Free energy of the repulsive lattice gas on the square lattice with second neighbours

The infinite square lattice with second neighbours has a site at each integer (x,y). Sites that differ by (1,0) or (0,1) share a bond of type 1, and those that differ by (1,−1) or (1,1) share a bond of type 2. Each site holds n = 0 or 1 particles. The Boltzmann weight has a factor (7/8)^(nᵢnⱼ) for each bond of type 1, (1/10)^(nᵢnⱼ) for each bond of type 2 and 2^nᵢ for each site. Z sums these weights on a box of N sites with free boundaries. Bound p = lim (ln Z)/N, which is −βf per site.

Bounds are rounded outwards (lower ones down, upper ones up). Gaps and percentages come from the printed numbers, unless stated otherwise.

Label sublattices by y mod 2, and give the states 0, 1 independent probabilities (144/145, 1/145) on sublattice 0; (5/13, 8/13) on sublattice 1. By Gibbs–Bogoliubov, p is at least any state's entropy plus its mean log weight, here 0.35374 + 0.19362 ln(7/8) + 0.00849 ln(1/10) + 0.31114 ln 2, so p ≥ 0.5240.

Order the sites by y, then x, and write the weight as a product of one factor W per site, which depends on that site and on a few earlier ones, its shield. Summing over the last site turns its W into a number R(shield), and so on backwards, so each site multiplies Z by between min R and max R. Moving a positive factor from some sites in one W to their translates in another leaves p unchanged, and can make R more even. Site 0 is the origin, and its shield is the first k of 1, 2, … = (−1,0), (1,−1), (0,−1), (−1,−1), (−2,0), (2,−1), (3,−1), (−3,0), (−4,0), (4,−1), (5,−1), (−5,0).

With nothing moved, only the sites that interact with site 0 matter.
W = (7/8)^(n₀n₁ + n₀n₃) · (1/10)^(n₀n₂ + n₀n₄) · 2^n₀, so R(0000) = 1 + 2.000 = 3.000, R(0001) = R(0100) = 1.200, R(0010) = R(1000) = 2.750, R(0101) = 1.020, R(0111) = R(1101) = 1.018, R(1010) = 2.531, R(1011) = R(1110) = 1.153, R(1111) = 1 + 0.015 = 1.015, and otherwise R = 1.175.
Hence, rounding outwards, 1.015 ≤ e^p ≤ 3.000, and 0.014 ≤ p ≤ 1.099.

At k = 4, move factors from 2 to 0 and 4 to 0.
W = (7/8)^(n₀n₁ + n₀n₃) · (1/10)^(n₀n₂ + n₀n₄) · 2^n₀ · (5/7)^(2n₀ − n₂ − n₄), so R(0000) = 1 + 1.020 = 2.020, R(0001) = R(0100) = 1.543, R(0010) = R(1000) = 1.893, R(0101) = 1.980, R(0111) = R(1101) = 1.978, R(1010) = 1.781, R(1011) = R(1110) = 1.400 + 0.109 = 1.509, R(1111) = 1.975, and otherwise R = 1.525.
Hence, rounding outwards, 1.509 ≤ e^p ≤ 2.021, and 0.411 ≤ p ≤ 0.704.

At k = 5, move factors from 2 to 0; 3 to 0; 4 to 0; 2,3 to 0,1 and 2,4 to 0,5.
W = (7/8)^(n₀n₁ + n₀n₃) · (1/10)^(n₀n₂ + n₀n₄) · 2^n₀ · (11/18)^(n₀ − n₂) · (15/16)^(n₀ − n₃) · (12/19)^(n₀ − n₄) · (11/10)^(n₀n₁ − n₂n₃) · (4/3)^(n₀n₅ − n₂n₄). The 32 sums run from R(11100) = 1.58678 + 0.09671 ≈ 1.683 to R(00101) = 1.0667 + 0.9006 ≈ 1.967.
Hence, rounding outwards, 1.683 ≤ e^p ≤ 1.968, and 0.520 ≤ p ≤ 0.678.

Next, arbitrary moved factors are optimized for each side separately, the lower one by a local search. The upper bound is then the Markov entropy decomposition, which replaces the entropy per site by that of a site given its shield. Gaps are relative to Δ = p + 0.1783, the gain over uniformly random states, which is 0.763 at the midpoint of the best bounds.
k | shield states | p ≥ | p ≤ | gap/Δ | time
4 | 16 | 0.544 | 0.668 | 16% | 0.1 s
5 | 32 | 0.552 | 0.599 | 6.2% | 0.1 s
6 | 64 | 0.552 | 0.598 | 6.0% | 0.2 s
7 | 128 | 0.579 | 0.596 | 2.2% | 0.2 s
8 | 256 | 0.579 | 0.595 | 2.1% | 0.2 s
9 | 512 | 0.5794 | 0.5885 | 1.2% | 0.4 s
10 | 1,024 | 0.5794 | 0.5883 | 1.2% | 1 s
11 | 2,048 | 0.5819 | 0.5878 | 0.77% | 5 s
12 | 4,096 | 0.5819 | 0.5878 | 0.77% | 23 s

Adding (3,−1) at k = 7 divides the gap by 2.7, while adding (−5,0) at k = 12 doesn't change it to the digits shown. The Bethe approximation, 0.5767, lies 0.68% of Δ below the best lower bound. At k = 9, the upper bound is 1.099 with nothing moved, 0.6958 with one-site factors, 0.5961 with pairs, 0.5888 with triples, 0.5886 with four-site factors and 0.5885 with all. Leaving one site that doesn't interact with site 0 out of the k = 9 shield raises the unrounded upper bound by these shares of Δ: (−2,0) 5.0%, (2,−1) 0.25%, (3,−1) 1.1%, (−3,0) 0.057%, (−4,0) 0.84%.

The local distribution that attains the k = 12 upper bound has, uncertified, ⟨nᵢnⱼ⟩ = 0.081 on type 1, ⟨nᵢnⱼ⟩ = 0.011 on type 2 and ⟨nᵢ⟩ = 0.288, against 0.097, 0.004 and 0.311 in the product state. With the weight 2^(nᵢ) changed to w^(nᵢ), w = 5/3 gives p ≤ 0.5367 and w = 12/5 gives p ≤ 0.6418. As p is convex in ln w, with slope ⟨nᵢ⟩, chords to p ≥ 0.5819 prove 0.247 ≤ ⟨nᵢ⟩ ≤ 0.329, averaged over sites.